Casimir bounds for Ni₈Cr₄ as a 12-site fragment of the triangular lattice

Sites 1, 2, 3, 5, 7, 10, 11, 12 are Ni²⁺ (s = 1); sites 4, 6, 8, 9 are Cr³⁺ (s = 3/2). H = Σ J Sᵢ·Sⱼ over 19 bonds (model values, cm⁻¹):
J = 16 on 1–4, 2–6, 3–4, 4–5, 5–6, 5–8, 5–9, 6–7, 8–10, 8–11, 9–11, 9–12
J = 10 on 4–8, 6–9, 8–9
J = −4 on 1–3, 2–7, 10–11, 11–12
Bound E₀, the lowest of its 1,679,616 energies, by splitting H into solvable pieces.

Bounds are rounded outwards (lower ones down, upper ones up). Gaps, the slack and its shares come from the printed numbers.

If H is a sum of pieces, E₀ is at least the sum of their lowest eigenvalues. S(A) sums the spins on the sites A, so S(A)² = Σ s(s+1) + 2Σ Sᵢ·Sⱼ. Two such spins of sizes a and b, coupled to c (written a ⊗ b → c), have S(A)·S(B) = [c(c+1) − a(a+1) − b(b+1)]/2. Images are under the 8 symmetries generated by (2 7) and (1 2)(3 7)(4 6)(8 9)(10 12).

Minimizing each bond, E₀ ≥ −4×4×1×1 − 12×16×1×(3/2 + 1) − 3×10×(3/2)×(3/2 + 1) = −608.5. That would need S₈·S(4,5,9,10,11) = −2×3.75 − 3×2.5 = −15, below its minimum −10.5.

A star is a site with some of its neighbours. A linear program shares the couplings among stars:
  10 S₈·S(4,5,10,11) ≥ −10×(3/2)×(9/2 + 1) = −82.5; likewise S₉·S(5,6,11,12)
  5 S₈·S(5,9,10,11) ≥ −5×(3/2)×(9/2 + 1) = −41.25; likewise S₉·S(5,8,11,12)
  16 S₄·S(1,3,5) ≥ −16×(3/2)×(3 + 1) = −96; likewise S₆·S(2,5,7)
  S₈·S(5,10,11) ≥ −(3/2)×(3 + 1) = −6; likewise S₉·S(5,11,12)
  −4 S₁·S₃ ≥ −4×1×1 = −4; likewise S₂·S₇
  −4 S₁₀·S₁₁ ≥ −4×1×1 = −4; likewise S₁₁·S₁₂
Pairs in several pieces get their full J: 10 + 5 + 1 = 16 on 5–8, 8–10, 8–11; 2×5 = 10 on 8–9 (and pairs equivalent by symmetry). So E₀ ≥ −2×82.5 − 2×41.25 − 2×96 − 2×6 − 2×4 − 2×4 = −467.5. No weights do better: ⟨Sᵢ·Sⱼ⟩ = 1 on 1–3, 2–7, 10–11, 11–12; −2.25 on 1–4, 2–6, 3–4, 4–8, 6–7, 6–9, 8–9; −1.5 on 4–5, 5–6; −2 on 5–8, 5–9, 8–10, 8–11, 9–11, 9–12 obeys all such inequalities at this energy. But it makes S(5,8,9)² = 9.5 + 2×(−2×2 − 2.25) = −3, below its minimum 0.

Adding triangles:
  6 S₄·S(1,3,5) ≥ −6×(3/2)×(3 + 1) = −36; likewise S₆·S(2,5,7)
  6 S₈·S(5,10,11) ≥ −6×(3/2)×(3 + 1) = −36; likewise S₉·S(5,11,12)
  10 S₄·S(1,3) ≥ −10×(3/2)×(2 + 1) = −45; likewise S₆·S(2,7)
  5 S(4,5,8)² ≥ 0; likewise S(5,6,9)²
  5 S(8,9,11)² ≥ 0
  −4 S₁·S₃ ≥ −4×1×1 = −4; likewise S₂·S₇
  10 S₈·S₁₀ ≥ −10×1×(3/2 + 1) = −25; likewise S₉·S₁₂
  −4 S₁₀·S₁₁ ≥ −4×1×1 = −4; likewise S₁₁·S₁₂
Pairs in several pieces get their full J: 10 + 6 = 16 on 1–4, 4–5, 5–8, 8–10, 8–11 (and pairs equivalent by symmetry). Subtract the squares' s(s+1) terms, 30×3.75 + 15×2 = 142.5. So E₀ ≥ −2×36 − 2×36 − 2×45 − 2×4 − 2×25 − 2×4 − 142.5 = −442.5. Bicliques such as S(4,9)·S(5,8) gain nothing.

S(A)², S(B)² and S(A)·S(B) commute, so mixed pieces are solvable too, bonded or not:
  9.55 S₄·S(1,3,5,8) + 2.05 S(1,3,5,8)² is least at 3/2 ⊗ 5/2 → 1: 9.55×(−5.25) + 2.05×8.75 = −32.2 [2 images]
  10.55 S₅·S(4,6,8,9) + 1.3 S(4,6,8,9)² is least at 1 ⊗ 4 → 3: 10.55×(−5) + 1.3×20 = −26.75
  −4.1 S(5,8)·S(1,3,4) + 0.675 S(5,8)² + 3.225 S(1,3,4)² is least at 3/2 ⊗ 1/2 → 2: −4.1×0.75 + 0.675×3.75 + 3.225×0.75 = 1.875 [2 images]
  −2.6 S(4,8)·S(6,9) + 0.975 S(4,8)² + 0.975 S(6,9)² is least at 3 ⊗ 3 → 6: −2.6×9 + 0.975×12 + 0.975×12 = 0
  5 S(8,11)·S(9,10) + 4.7 S(8,11)² + 1.05 S(9,10)² is least at 3/2 ⊗ 5/2 → 1: 5×(−5.25) + 4.7×3.75 + 1.05×8.75 = 0.5625 [2 images]
  −2.1 S₁₀·S(9,11,12) + 0.8 S(9,11,12)² is least at 1 ⊗ 1/2 → 3/2: −2.1×0.5 + 0.8×0.75 = −0.45 [2 images]
  −8.5 S₁₁·S(10,12) + 2.1 S(10,12)² is least at 1 ⊗ 2 → 3: −8.5×2 + 2.1×6 = −4.4
  −14.55 S₁·S₃ ≥ −14.55×1×1 = −14.55; likewise S₂·S₇
  9.4 S₈·S₁₀ ≥ −9.4×1×(3/2 + 1) = −23.5; likewise S₉·S₁₂
Pairs in several pieces get their full J: 6.45 + 4.1 − 14.55 = −4 on 1–3; 9.55 + 6.45 = 16 on 1–4; 4.1 − 4.1 = 0 on 1–5, 1–8; 10.55 + 9.55 − 4.1 = 16 on 4–5; 2.6 − 2.6 = 0 on 4–6, 4–9; 9.55 + 2.6 + 1.95 − 4.1 = 10 on 4–8; 10.55 + 4.1 + 1.35 = 16 on 5–8; 2×5 + 2.6 − 2.6 = 10 on 8–9; 9.4 + 5 + 1.6 = 16 on 8–10, 8–11; 2.1 − 2.1 = 0 on 8–12; 5 + 1.6 − 2.1 − 8.5 = −4 on 10–11; 4.2 − 2×2.1 = 0 on 10–12 (and pairs equivalent by symmetry). Subtract the squares' s(s+1) terms, 34.1×3.75 + 45.45×2 = 218.775. So E₀ ≥ −2×32.2 − 26.75 + 2×1.875 + 2×0.5625 − 2×0.45 − 4.4 − 2×14.55 − 2×23.5 − 218.775 = −386.45.

Any state's mean energy bounds E₀ from above. A collinear state with 4, 6, 8, 9 down frustrates 4–8, 6–9, 8–9 and gives −12×24 − 4×4 + 3×22.5 = −236.5. In a coupled state Sᵢ acts as gᵢS(A) (projection theorem), with g = 1 at first. Joining A to B adds the energy K times the product S(A)·S(B), where K = Σ J gᵢgⱼ over the bonds between them:
  Align S(1,3) to 2: g = 1/2, inner bonds −4×1 = −4.
  Align S(2,7) to 2: g = 1/2, inner bonds −4×1 = −4.
  Align S(5,11) to 2: g = 1/2.
  S₉ with S₁₂, 3/2 ⊗ 1 → 1/2: product (0.75 − 3.75 − 2)/2 = −2.5, K = 16, energy −40; g scales by (3.75 − 2.5)/0.75 = 5/3 and −2/3.
  S(1,3) with S₄, 2 ⊗ 3/2 → 1/2: product (0.75 − 6 − 3.75)/2 = −4.5, K = 2×16×(1/2) = 16, energy −72; g scales by (6 − 4.5)/0.75 = 2 and −1.
  S(5,11) with S(9,12), 2 ⊗ 1/2 → 3/2: product (3.75 − 6 − 0.75)/2 = −1.5, K = 2×16×(1/2)×(5/3) − 4×(−2/3)×(1/2) = 28, energy −42; g scales by (6 − 1.5)/3.75 = 6/5 and −1/5.
  S(5,9,11,12) with S₁₀, 3/2 ⊗ 1 → 5/2: product (8.75 − 3.75 − 2)/2 = 1.5, K = −4×(3/5) = −2.4, energy −3.6; g scales by (3.75 + 1.5)/8.75 = 3/5 and 2/5.
  S(5,9,10,11,12) with S₈, 5/2 ⊗ 3/2 → 1: product (2 − 8.75 − 3.75)/2 = −5.25, K = 2×16×(9/25) + 10×(−1/5) + 16×(2/5) = 15.92, energy −83.58; g scales by (8.75 − 5.25)/2 = 7/4 and −3/4.
  S(2,7) with S(5,8…12), 2 ⊗ 1 → 3: product (12 − 6 − 2)/2 = 2, K = 0, energy 0; g scales by (6 + 2)/12 = 2/3 and 1/3.
  S(2,5,7…12) with S₆, 3 ⊗ 3/2 → 3/2: product (3.75 − 12 − 3.75)/2 = −6, K = 2×16×(1/3) + 16×(21/100) + 10×(−7/60) = 12.86, energy −77.16; g scales by (12 − 6)/3.75 = 8/5 and −3/5.
  S(1,3,4) with S(2,5…12), 1/2 ⊗ 3/2 → 2: product (6 − 0.75 − 3.75)/2 = 0.75, K = 16×(−1)×(42/125) + 10×(−1)×(−2/5) = −1.376, energy −1.032.
So E₀ ≤ −2×4 − 40 − 72 − 42 − 3.6 − 83.58 − 77.16 − 1.032 = −327.372, with S = 2.

method | certified E₀ | relative gap to −349.26
19 bonds | ≥ −608.50 | 74%
+ 102 stars | ≥ −467.50 | 34%
+ 8 triangles | ≥ −442.50 | 27%
+ 5 bicliques | ≥ −442.50 | 27%
15 pieces as above | ≥ −386.45 | 11%
best mixed pieces found on pairs, ≤ 6 connected sites, stars or bicliques (0.3 s) | ≥ −383.55 | 9.8%
SDP, ⟨O†O⟩ ≥ 0 for O linear in the spins (26 moments, <0.1 s) | ≥ −479.10 | 37%
SDP, O quadratic (654 moments, 0.7 s) | ≥ −356.38 | 2.0%
collinear | ≤ −236.50 | 32%
coupled | ≤ −327.37 | 6.3%
matrix-product state (80 multiplets kept, S = 2, 2 s) | ≤ −349.26 | 0

Uncertified ⟨Sᵢ·Sⱼ⟩, averaged over images, in the matrix-product state (coupled state in brackets): 1.00 (1.00) on 1–3, −2.15 (−2.13) on 1–4, −1.06 (−0.76) on 4–5, −0.42 (0.50) on 4–8, −1.15 (−1.57) on 5–8, 0.73 (1.05) on 8–9, −2.31 (−2.30) on 8–10, −1.63 (−1.57) on 8–11, 0.76 (0.70) on 10–11. The last split's slack, −349.26 + 386.45 = 37.19, divides among its pieces by how far their means in that state (from unrounded correlations) exceed their minima:
piece | mean | minimum | share with images
5 S(8,11)·S(9,10) + 4.7 S(8,11)² + 1.05 S(9,10)² | 4.7 | 0.5625 | 22%
−4.1 S(5,8)·S(1,3,4) + 0.675 S(5,8)² + 3.225 S(1,3,4)² | 5.35 | 1.875 | 19%
9.55 S₄·S(1,3,5,8) + 2.05 S(1,3,5,8)² | −28.9 | −32.2 | 18%
−2.6 S(4,8)·S(6,9) + 0.975 S(4,8)² + 0.975 S(6,9)² | 5.9 | 0 | 16%
10.55 S₅·S(4,6,8,9) + 1.3 S(4,6,8,9)² | −22.1 | −26.75 | 13%
9.4 S₈·S₁₀ | −21.74 | −23.5 | 9%
−2.1 S₁₀·S(9,11,12) + 0.8 S(9,11,12)² | −0.10 | −0.45 | 2%
−8.5 S₁₁·S(10,12) + 2.1 S(10,12)² | −3.79 | −4.4 | 2%
−14.55 S₁·S₃ | −14.55 | −14.55 | 0%
Rounding makes the shares total 101%.